Ground-state bootstrap of coupled anharmonic modes

On the whole of ℝ², with ħ = 1, H = 0.5p_x² + 0.25p_y² + V and
  V = 0.5x⁴ + 0.5y⁴ − 0.25x²y².
Bound the ground energy E₀ on both sides.

Bounds, including derived ones, are rounded outwards (lower ones down, upper ones up). Widths, growth factors and percentages come from the printed numbers, and keep two significant digits.

The ground state is invariant under y → −y and x → −x. The partial derivatives of V are
  V_x = 2x³ − 0.5xy²
  V_y = −0.5x²y + 2y³
Stationarity, ⟨[H, O]⟩ = 0, gives
  O = xp_x: ⟨p_x²⟩ = 2⟨x⁴⟩ − 0.5⟨x²y²⟩
  O = yp_y: ⟨p_y²⟩ = −⟨x²y²⟩ + 4⟨y⁴⟩
So E₀ = ⟨ε⟩, with ε = 1.5x⁴ − 0.75x²y² + 1.5y⁴.

Every state has ⟨O†O⟩ ≥ 0, and the ground state also has ⟨O†[H, O]⟩ ≥ 0, as O cannot lower its energy. For O = ∂_x + W, with a polynomial W, these are ⟨P⟩ ≥ 0 and ⟨N⟩ ≥ 0, where
  P = xV_x + W² − W_x, N = ½V_xx − 2WV_x + 0.5W_x² + 0.25W_y², and likewise in the other variables, with their own ⟨p²⟩ from above as the first term of P.

From below:
  O = ∂_x + 0.9x: P₁ = 2x⁴ − 0.5x²y² + 0.81x² − 0.9
  O = ∂_y + 1.1y: P₂ = −x²y² + 4y⁴ + 1.21y² − 1.1
  ε − 0.5P₁ − 0.25P₂ = 0.5x⁴ − 0.25x²y² + 0.5y⁴ − 0.405x² − 0.3025y² + 0.725
This equals 0.55 + vᵀGv, where the positive pivots of G's Gaussian elimination show that it is a sum of squares:
  v = (y², x², 1), G = [0.5, −0.125, −0.15125; −0.125, 0.5, −0.2025; −0.15125, −0.2025, 0.175], pivots ≈ 0.50, 0.47, 0.0060
Hence E₀ ≥ 0.55.

From above:
  O = ∂_x + 2.1x: N₃ = −8.4x⁴ + 2.1x²y² + 3x² − 0.25y² + 2.205
  O = ∂_y + 2.7y: N₄ = 2.7x²y² − 10.8y⁴ − 0.25x² + 3y² + 1.8225
  −ε − 0.24N₃ − 0.19N₄ = 0.516x⁴ − 0.267x²y² + 0.552y⁴ − 0.6725x² − 0.51y² − 0.875475
This equals −1.34 + vᵀGv:
  v = (y², x², 1), G = [0.552, −0.1335, −0.255; −0.1335, 0.516, −0.33625; −0.255, −0.33625, 0.464525], pivots ≈ 0.55, 0.48, 0.019
Hence E₀ ≤ 1.34.

From below:
  O = ∂_x + 0.893x + 0.431x³ − 0.135xy²: P₅ = 0.185761x⁶ − 0.11637x⁴y² + 0.018225x²y⁴ + 2.769766x⁴ − 0.74111x²y² − 0.495551x² + 0.135y² − 0.893
  O = ∂_x + 0.903x + 0.43x³ − 0.16xy²: N₆ = −1.72x⁶ + 1.07x⁴y² − 0.16x²y⁴ − 2.77995x⁴ + 0.7222x²y² + 0.0128y⁴ + 4.16487x² − 0.39448y² + 0.4077045
  O = ∂_y + 1.08y − 0.143x²y + 0.687y³: P₇ = 0.020449x⁴y² − 0.196482x²y⁴ + 0.471969y⁶ − 1.30888x²y² + 5.48392y⁴ + 0.143x² − 0.8946y² − 1.08
  O = ∂_y + 1.07y − 0.111x²y + 0.691y³: N₈ = −0.111x⁴y² + 1.135x²y⁴ − 2.764y⁶ + 0.00308025x⁴ + 0.9795905x²y² − 3.20566775y⁴ − 0.309385x² + 4.109055y² + 0.286225
  ε − 0.607P₅ − 0.0657N₆ − 0.304P₇ − 0.0524N₈ = 0.000247073x⁶ − 0.000062506x⁴y² − 0.000294047x²y⁴ + 0.001355024y⁶ + 0.0012333479x⁴ − 0.0010257922x²y² + 0.0000243501y⁴ − 0.000092728x² + 0.000616254y² + 0.82858662435
This equals 0.8282 + Σ vᵀGv:
  v = (x², 1), G = [0.0012333479, −0.000046364; −0.000046364, 0.00038662435], pivots ≈ 0.0012, 3.8×10⁻⁴
  v = (xy², x³), G = [0.001105953, −0.000481253; −0.000481253, 0.000247073], pivots ≈ 0.0011, 3.8×10⁻⁵
  v = (y³, x²y, y), G = [0.001355024, −0.0007, 0.00001217505; −0.0007, 0.0009, −0.0005128961; 0.00001217505, −0.0005128961, 0.000616254], pivots ≈ 0.0014, 5.4×10⁻⁴, 1.4×10⁻⁴
Hence E₀ ≥ 0.8282.

Give weight 1 to x and y and weight 2 to each momentum. Both conditions, for all O up to a total weight, and stationarity, for products of two such O, form a semidefinite program in the moments. Its least and greatest ⟨H⟩ bound E₀, and its duals are checked exactly. The width between the bounds is relative to the zero-point energy, E₀ − min V ≈ 0.837.

constraints | free moments | lower | upper | width | seconds
⟨V⟩ with position moments only | 5 | −0.0001 | none | — | 0.03
weight 2, without ⟨O†[H, O]⟩ ≥ 0 | 5 | 0.556 | none | — | 0.03
weight 2 (8 operators) | 5 | 0.556 | 1.320 | 0.91 | 0.05
weight 3 (16 operators) | 10 | 0.8334 | 0.873 | 0.047 | 0.08
weight 4 (30 operators) | 16 | 0.836713 | 0.83746 | 8.9×10⁻⁴ | 0.1
weight 5 (50 operators) | 25 | 0.83673476 | 0.8367362 | 1.7×10⁻⁶ | 0.2
weight 6 (80 operators) | 35 | 0.836734870 | 0.836734882 | 1.4×10⁻⁸ | 0.8

Trial states give E₀ ≤ 0.83719 (Hartree product) and E₀ ≤ 0.836734872 (44 oscillator states a variable). The bootstrap's upper bound passes the first at weight 5.

With constraints left out at weight 4, each bound's distance from the opposite end of the best interval, [0.836734870, 0.836734872], grows by the factor in brackets:

restriction | lower | upper
momenta appear in no product | 0.8296 (×330) | 1.320 (×670)
⟨O†[H, O]⟩ ≥ 0 only to weight 3, stationarity kept | 0.8334 (×150) | 0.873 (×50)
⟨O†O⟩ only to weight 3 | 0.8335 (×150) | 0.850 (×18)
no O of weight 4 acts on x | 0.8347 (×93) | 0.861 (×33)
no O of weight 4 acts on y | 0.8352 (×70) | 0.855 (×25)

The same constraints bound other means. The further columns are uncertified.

mean of | certified at weight 4 | a loose optimum at weight 2, without ⟨O†[H, O]⟩ ≥ 0 | Hartree product state
x² | [0.3718, 0.3733] | 0.5402 | 0.37
y² | [0.3002, 0.3015] | 0.45 | 0.30
x²y² | [0.1151, 0.1164] | 0.24 | 0.11
x⁴ | [0.37315, 0.37355] | 0.2918 | 0.37
p_x² | [0.68850, 0.68914] | 0.46 | 0.69

The loose optimum has ⟨x⁴⟩/⟨x²⟩² = 1.00, as if |x| took a single value, while the true ratio is in [2.677, 2.703]. The covariance of x² and y² is in [0.0025, 0.0048], so they are correlated. A Gaussian with variances 0.35 and 0.29 gives E₀ ≤ 0.8572, above the best upper bound by 2.4% of the zero-point energy.